Slicing a valley into transverse oscillators

A particle in two dimensions has H = −∇² + V with V = 2x⁴ − x/2 + 64(y − x²)² (ħ²/2m = 1). E₀ is its lowest energy. Bound E₀ from below by solving for y at fixed x, and from above by a trial state.

Bounds are rounded outwards (lower ones down, upper ones up). Gaps and percentages come from the rounded numbers as printed.

At fixed x the y oscillator has energy at least 8. So E₀ is at least the lowest level of a particle on the line, for which now V = 2x⁴ − x/2 + 8. For real W(x), integrating ‖ψ′ + Wψ‖² by parts gives H = A†A + U, with A = d/dx + W and U = V + W′ − W². As A†A ≥ 0, E₀ ≥ inf U, and a number lies under U if the difference can be written with no negative term.

With W = ax, U = 2x⁴ − a²x² − x/2 + a + 8, and inf U is largest near a = 1.16. For W = x,
  W′ = 1 and W² = x²
  U = 2x⁴ − x² − x/2 + 9
  U − 17/2 = 2x⁴ − x² − x/2 + 1/2 = 2(x² − 3/8)² + (1/2)(x − 1/2)² + 3/32 ≥ 0
so E₀ ≥ 17/2 = 8.5.

With W = bx + a, U = 2x⁴ − b²x² − (2ab + 1/2)x − a² + b + 8, and inf U is largest near a = −0.195 and b = 1.28. For W = x − 1/4,
  W′ = 1 and W² = x² − x/2 + 1/16
  U = 2x⁴ − x² + 143/16
  U − 44/5 = 2x⁴ − x² + 11/80 = 2(x² − 1/4)² + 1/80 ≥ 0
so E₀ ≥ 44/5 = 8.8.

Upper bound, in the plane. Under ψ², let x and y − κx² be independent Gaussians with variances α and β, and means x₀ and 0. The Gaussian has ⟨H⟩ = 1/(4α) + 1/(4β) + κ²(x₀² + α)/β + 2x₀⁴ + 12x₀²α + 6α² − x₀/2 + 64β + (1 − κ)²(64x₀⁴ + 384x₀²α + 192α²), and α = 1/8, β = 1/15, κ = 2/3 and x₀ = 1/60 give E₀ ≤ 2 + 15/4 + 451/540 + 556201/6480000 + 64/15 + 610201/1822500 < 11.28.

So 8.80 ≤ E₀ ≤ 11.28, a gap of 22% of the zero-point energy (11.1). Numerically (uncertified) E₀ ≈ 10.980. On the same scale the lower bounds 8.50 and 8.80 miss it by 22% and 20%, and the upper by 2.7%. The problem on the line has its level near 9.315, so slicing causes 76% of the best lower bound's miss.